The binding threshold of a well with an algebraic tail in five dimensions

(a) A particle in five dimensions has H = −∇² + V with V = gP and P = 1/(1 + r²) − 3/(1 + r²)³ (ħ²/2m = 1). Enclose the coupling g* > 0 above which it has a negative level with angular momentum ℓ = 3.
(b) As in (a), with P = 1/(1 + r²) − 4/(1 + r²)³.
(c) As in (a), with P = 1/(1 + r²) − 5/(1 + r²)³.

Bounds are rounded outwards (lower ones down, upper ones up). Gaps and percentages come from the rounded numbers as printed.

(a) Writing ψ = r³Yf(r), with Y a spherical harmonic, makes f a radial function in 11 dimensions, with ∇²f = f″ + 10f′/r and weight r¹⁰. Put y = 1/(1 + r²) ∈ (0, 1], so that y′ = −2ry², r² = 1/y − 1 and P = y − 3y³. For real W(r), integrating ‖f′ + Wf‖² by parts gives H = A†A + U, with A = d/dr + W and U = V + div W − W², where div W = W′ + 10W/r. As A†A ≥ 0, H ≥ inf U, and a number lies under U if the difference can be written with no negative term. If U ≥ 0 at some g, nothing binds there or at any smaller g.

At g = 75, W = 14ry has
  div W = 126y + 28y² and W² = 196y − 196y²
  U = 5y + 224y² − 225y³ = y(1 − y)(1 + 225y) + 4y ≥ 0
so g* ≥ 75.

At g = 145, W = r(17y + 10y²) has
  div W = 153y + 104y² + 40y³ and W² = 289y + 51y² − 240y³ − 100y⁴
  U = 9y + 53y² − 155y³ + 100y⁴ = 100y²(y − 31/40)² + y(9 − 113y/16) ≥ 0
so g* ≥ 145.

Take f = φ = y¹³. Averaging over the normalized φ², ⟨yⁿ⁺¹⟩/⟨yⁿ⟩ = (2n + 41)/(2(n + 26)), so ⟨y⟩ = 41/52, ⟨y²⟩ = 1763/2808 and ⟨y³⟩ = 8815/17472. Then
  kinetic = ⟨676y − 676y²⟩ = 533 − 22919/54 = 5863/54
  potential/g = ⟨y − 3y³⟩ = 41/52 − 8815/5824 = −4223/5824
so it binds once g > (5863/54)/(4223/5824) = 416416/2781, and g* ≤ 416416/2781 < 149.74.

So 145.00 ≤ g* ≤ 149.74, a gap of 3.2% of g* itself. Numerically (uncertified) g* ≈ 149.512. On the same scale the lower bounds 75.00 and 145.00 miss it by 50% and 3.0%, and the upper by 0.15%.

(b) Put y = 1/(1 + r²) ∈ (0, 1], so that y′ = −2ry², r² = 1/y − 1 and P = y − 4y³.

At g = 43, W = 12ry has
  div W = 108y + 24y² and W² = 144y − 144y²
  U = 7y + 168y² − 172y³ = y(1 − y)(4 + 172y) + 3y ≥ 0
so g* ≥ 43.

At g = 83, W = r(14y + 10y²) has
  div W = 126y + 98y² + 40y³ and W² = 196y + 84y² − 180y³ − 100y⁴
  U = 13y + 14y² − 112y³ + 100y⁴ = y(y − 2/3)²(64/3 + 100y) + y(95/27 − 2y) ≥ 0
so g* ≥ 83.

Take f = φ = y¹¹. Averaging over the normalized φ², ⟨yⁿ⁺¹⟩/⟨yⁿ⟩ = (2n + 33)/(2(n + 22)), so ⟨y⟩ = 3/4, ⟨y²⟩ = 105/184 and ⟨y³⟩ = 1295/2944. Then
  kinetic = ⟨484y − 484y²⟩ = 363 − 12705/46 = 3993/46
  potential/g = ⟨y − 4y³⟩ = 3/4 − 1295/736 = −743/736
so it binds once g > (3993/46)/(743/736) = 63888/743, and g* ≤ 63888/743 < 85.99.

So 83.00 ≤ g* ≤ 85.99, a gap of 3.5% of g* itself. Numerically (uncertified) g* ≈ 85.839. On the same scale the lower bounds 43.00 and 83.00 miss it by 50% and 3.3%, and the upper by 0.18%.

(c) Put y = 1/(1 + r²) ∈ (0, 1], so that y′ = −2ry², r² = 1/y − 1 and P = y − 5y³.

At g = 30, W = 11ry has
  div W = 99y + 22y² and W² = 121y − 121y²
  U = 8y + 143y² − 150y³ = y(1 − y)(7 + 150y) + y ≥ 0
so g* ≥ 30.

At g = 58, W = r(13y + 9y²) has
  div W = 117y + 89y² + 36y³ and W² = 169y + 65y² − 153y³ − 81y⁴
  U = 6y + 24y² − 101y³ + 81y⁴ = y(y − 2/3)²(7 + 81y) + y(26/9 − 8y/3) ≥ 0
so g* ≥ 58.

Take f = φ = y¹⁰. Averaging over the normalized φ², ⟨yⁿ⁺¹⟩/⟨yⁿ⟩ = (2n + 29)/(2(n + 20)), so ⟨y⟩ = 29/40, ⟨y²⟩ = 899/1680 and ⟨y³⟩ = 899/2240. Then
  kinetic = ⟨400y − 400y²⟩ = 290 − 4495/21 = 1595/21
  potential/g = ⟨y − 5y³⟩ = 29/40 − 899/448 = −2871/2240
so it binds once g > (1595/21)/(2871/2240) = 1600/27, and g* ≤ 1600/27 < 59.26.

So 58.00 ≤ g* ≤ 59.26, a gap of 2.1% of g* itself. Numerically (uncertified) g* ≈ 59.141. On the same scale the lower bounds 30.00 and 58.00 miss it by 49% and 1.9%, and the upper by 0.20%.